Certified bond orders and spin densities of a C₁₁H₁₁ radical with one square in the Pariser–Parr–Pople model

The molecule is C₁₁H₁₁, with the SMILES [CH2]C=CC1=CC(=CC=C)C1=C. Its 11 carbons, numbered in that order, have one π orbital each, and the 11 bonds are 1–2–…–9, 10–11, 4–10 and 6–10. The Hamiltonian is H = −t Σ hᵢⱼ + U Σ nᵢ↑nᵢ↓ + Σ Vᵢⱼ(nᵢ − 1)(nⱼ − 1), where hᵢⱼ = Σσ (c†ᵢσ cⱼσ + h.c.) hops along a bond. Here t = 2.4 eV and U = 11.13 eV. The geometry is idealized as flat, with bonds of 1.4 Å, regular rings, radial bonds from the rings and 120° angles in the chains; 1–2–3–4, 2–3–4–10, 10–6–7–8 and 6–7–8–9 are trans. The last sum has each pair of atoms once. At r Å apart, Vᵢⱼ is the Mataga–Nishimoto form U/(1 + Ur/14.4) rounded to 0.01 eV, which at the shortest distances gives 5.35 eV at 1.40 Å, 4.40 eV at 1.98 Å and 3.87 eV at 2.425 Å.

Consider the lowest state of this finite lattice model with 11 π electrons and total spin S = Sᶻ = 1/2, or the equal mixture if there are several. We bound its expectation values of 12 local operators X, such as h₁₀,₁₁, Sᶻ₅, n₁↑n₁↓ and S₁₀·S₁₁. A bond's order is ⟨hᵢⱼ⟩/2.

Bounds are rounded outwards (lower ones down, upper ones up, after a tiny safety margin that can shift even round values). Ratios and percentages come from the printed numbers.

The Hückel levels are ±5.728, ±3.883, ±3.239, ±1.666, ±1.483 and 0 eV, so 11 free electrons leave an open shell, with one in the orbital at 0 eV. Atom by atom, the frontier orbital is (0.45, 0, −0.45, 0, 0.45, 0, −0.45, 0, 0.45, 0, 0) at 0 eV. A Lanczos vector of spin 1/2 over 213,444 determinants shows that the lowest doublet has ⟨H⟩ ≤ −19.1711 eV, against −17.0296 eV for the best determinant found, a correlation energy of 2.1415 eV. So that doublet's ⟨X⟩ lies between the least and greatest values over all moments that obey its ceiling on ⟨H⟩, make ⟨A†B⟩ a positive semidefinite matrix, and have ⟨A†Z⟩ = 0 for Z = Σnᵢ − 11 and the total Sᶻ − 1/2 and S⁺. They are also invariant under particle–hole conjugation and the symmetry (1↔9, 2↔8, 3↔7, 4↔6). A and B run over 1, cᵢσ, nᵢ, nᵢ↑nᵢ↓, cᵢ↑cᵢ↓ and the spins Sᵢ and the families below, together with adjoints, spin-rotated images and i ↔ j.

level | added | moments | ⟨H⟩ ≥ | room under the ceiling | room/correlation energy | seconds for all X
1 | nᵢ↓cᵢ↑ on the 11 atoms | 347 | −22.3113 | 3.1402 | 147% | 2.8
2 | c†ᵢσ cⱼσ′ and cᵢσ cⱼσ′ on the 11 bonds | 822 | −20.7894 | 1.6183 | 76% | 16
3 | Sᶻᵢcⱼ↑ + S⁻ᵢcⱼ↓ on the 11 bonds; nᵢcⱼ↑ on the 11 bonds | 1566 | −19.8406 | 0.6695 | 31% | 67
4 | stationarity conditions, ⟨[H, A†B]⟩ = 0, true of any eigenstate, for A and B of the form cᵢ↑ or nᵢ↓cᵢ↑ | 1672 | −19.8399 | 0.6688 | 31% | 110

Each end of each interval on ⟨X⟩ has its own verified certificate.

X | free electrons | level 1 | level 2 | level 3 | level 4 | symmetry-averaged trial state
h₁₂ | 1.649 | [0.16, 1.99] | [0.49, 1.92] | [0.843, 1.803] | [0.866, 1.766] | 1.464
h₂₃ | 1.075 | [−0.04, 1.86] | [0.23, 1.70] | [0.456, 1.470] | [0.491, 1.455] | 0.917
h₃₄ | 1.311 | [0.02, 1.84] | [0.39, 1.69] | [0.693, 1.560] | [0.700, 1.537] | 1.181
h₄,₁₀ | 0.664 | [−0.23, 1.35] | [0.12, 1.23] | [0.241, 1.035] | [0.243, 1.034] | 0.597
h₁₀,₁₁ | 1.762 | [−0.40, 2.01] | [0.10, 1.96] | [0.760, 1.895] | [0.761, 1.893] | 1.534
h₁₀,₁₁ − h₄,₁₀ | 1.098 | [−1.42, 2.14] | [−0.89, 1.74] | [−0.133, 1.570] | [−0.132, 1.566] | 0.937
Sᶻ₄ | 0.000 | [−0.24, 0.34] | [−0.20, 0.29] | [−0.175, 0.223] | [−0.158, 0.194] | −0.077
Sᶻ₅ | 0.100 | [−0.25, 0.51] | [−0.24, 0.48] | [−0.206, 0.424] | [−0.197, 0.392] | 0.173
n₁↑n₁↓ | 0.240 | [0.00, 0.35] | [0.01, 0.25] | [0.038, 0.192] | [0.040, 0.184] | 0.110
n₄↑n₄↓ | 0.250 | [0.03, 0.39] | [0.05, 0.31] | [0.090, 0.242] | [0.091, 0.242] | 0.161
S₄·S₁₀ | −0.041 | [−0.69, 0.69] | [−0.50, 0.19] | [−0.293, 0.083] | [−0.293, 0.083] | −0.075
S₁₀·S₁₁ | −0.291 | [−0.75, 0.75] | [−0.69, 0.18] | [−0.624, −0.155] | [−0.624, −0.156] | −0.460

Level 3 proves that the interaction lowers ⟨n₁↑n₁↓⟩. No level proves that bond 10–11 has a higher order than 4–10, that the interaction lowers ⟨S₁₀·S₁₁⟩ or that the spin density on atom 4 is negative, as in the trial state. Subtracting level 4's intervals of h₁₀,₁₁ and h₄,₁₀ would give [−0.273, 1.650], 1.13 times as wide as bounding the difference itself. Stationarity narrows the intervals by 0% for S₄·S₁₀ up to 12% for Sᶻ₄.

A worse trial state raises the ceiling. At level 3 the interval for h₄,₁₀ then grows like this:

ceiling raised by | room | interval | width/√room
0 | 0.6695 | [0.241, 1.035] | 0.97
0.7 | 1.3695 | [0.056, 1.170] | 0.95
2 | 2.6695 | [−0.191, 1.309] | 0.92
10 | 10.6695 | [−1.040, 1.415] | 0.75

From the first row to the third, the width goes as the room to the power 0.46, near the ½ expected if the least energy at fixed ⟨X⟩ is quadratic in ⟨X⟩.